Resonant atoms and molecules on the anisotropic triangular lattice at filling 1

Each site of the infinite anisotropic triangular lattice (parallel chains, joined by zigzag bonds) holds any number of atoms a and molecules b, with n = n_a + 2n_b. A site has 2 chain bonds and 4 zigzag bonds.
H = −Σ_chain K_ij − 3 Σ_zigzag K_ij + Σ u_i, with K_ij = a_i†a_j + ½b_i†b_j + h.c. and u = 15n(n − 1) + 15n_b − (15/4)(b†a² + h.c.).
Bound e, the lowest energy per site at mean density ⟨n⟩ = 1.

Bounds and percentage ranges are rounded outwards (lower ends down, upper ends up), and the tail's coefficients down. Gaps and other percentages come from the printed numbers.

Anderson's bound writes H as a sum of overlapping cluster Hamiltonians h, each at least its lowest level. Single bonds need no chemical potential here. Each h conserves N = Σ n, so small N can be diagonalized (levels at or near the minimum are rounded down, to certified floors). For the tail of large N, h is bounded by a sum of one-site floors, since ±K_ij ≤ n_i + n_j, and b†a² + h.c. ≤ 4n_b + ¼n_a(n_a − 1) gives u ≥ −(225/16)n + (225/16)n².
A chain bond has h = −K₁₂ + (1/14)(u₁ + u₂). On |b, 0⟩, |a, a⟩, |a², 0⟩ (symmetrized) it is [19/7, 0, −(15/56)√2; 0, 0, −2; −(15/56)√2, −2, 15/7]. For N = 0…2 the lowest levels are 0, −1, −1.2072. For whole n the floor is (225/224)n² − (449/224)n ≥ n − 2 on each end, so h ≥ N − 4, which is at least −1 from N = 3 on.
A zigzag bond has 3 times the h of a chain bond.
So e ≥ −1.2072 + 2 × (−3.6216) ≥ −8.451.

For the star of bonds around a site, let h be 0.56u − 3.75n at the centre, plus the mean of 0.06u + 0.05n − K over its 2 chain neighbours, plus the mean of 0.38u − 1.24n − 6K over its 4 zigzag neighbours. For N = 0…9 the lowest levels are 0, −5.555, −7.689, −9.149, −10.098, −10.631, −10.8728, −10.862, −10.557, −9.965, and none is below −9.109 from there to N = 15. For whole n the floor is 7.875n² − 18.625n ≥ 2n − 12.75 on the centre, 0.42187n² − 0.89688n ≥ 2n − 4.89381 on each of 2 tips and 1.3359n² − 3.146n ≥ 2n − 4.9484 on each of 4 tips, so h ≥ 2N − 42.332, which is at least −10.332 from N = 16 on. The stars add up to H with u replaced by u − 4.94n, so e ≥ 4.94 − 10.8728 ≥ −5.933.

Trial states bound e from above. The best Gutzwiller product of one-site states that was found has probabilities P(0), P(1), … ≈ 0.192, 0.627, 0.171, 0.010, <0.001, … with |⟨a⟩| = 0.88 and |⟨b⟩| = 0.03. From its unrounded amplitudes, on-site energy 5.8875 and hopping −10.8846 give e ≤ −4.997. Products of clusters of 2 sites, holding 1/4 of the zigzag bonds, give −5.058. Those of 3 sites, holding 1/3 of the chain bonds and 1/3 of the zigzag bonds, give −5.090.

In the table, a cluster's bonds first have equal weights within a class, each with its share of its ends. Then each u, n and bond gets its own weight. The chemical potential is optimized for every entry. Sectors up to the listed N are certified one by one, on symmetric states, which hold the lowest level by Perron–Frobenius. A star's rim is the bonds among its tips. An asterisk means that the tail's floor is reached, so a higher N could do better. Gaps from the reweighted bounds to −5.090 are relative to T = 10.9, the size of the hopping energy in the cluster product.
clusters | sites | N ≤ | states in the largest sector | e ≥ (equal) | e ≥ (reweighted) | gap | seconds
bonds | 2, 2 | 18 | 195 | −8.451 | −8.451 | 31% | 0.3
pairs of adjacent bonds of one class | 3, 3 | 6 | 66 | −7.275 | −7.180 | 19% | 0.1
triangles | 3 | 6 | 66 | −7.205 | −7.177 | 19% | 0.06
two triangles on one bond | 4, 4 | 8 | 550 | −6.667 | −6.629 | 14% | 0.5
stars | 7 | 15 | 74916 | −5.953 | −5.920* | 7.6% | 25
stars with their rims | 7 | 13 | 137476 | −6.050* | −5.922* | 7.6% | 28

For the stars, leaving the weights of n or of u unoptimized gives −5.942 or −5.953. With all weights free, also making equivalent sites agree on every P(n) up to n = 4 gives −5.918. Thus −5.918 ≤ e ≤ −5.090, and the Gutzwiller bound is too high by 0.85% to 8.5% of T.

With the hopping scaled by s, using reweighted two triangles on one bond:
s | e ≥ | Gutzwiller e ≤
1/4 | −0.380 | 0.000
1/2 | −1.708 | −0.472
3/4 | −3.915 | −2.441
5/4 | −9.600 | −7.828
3/2 | −12.715 | −10.818
2 | −19.179 | −17.079
As e is concave in s, the true hopping energy at s = 1 is at least (−19.179 + 5.09)/1 = −14.089 and at most (−5.09 + 1.708)/0.5 = −6.764.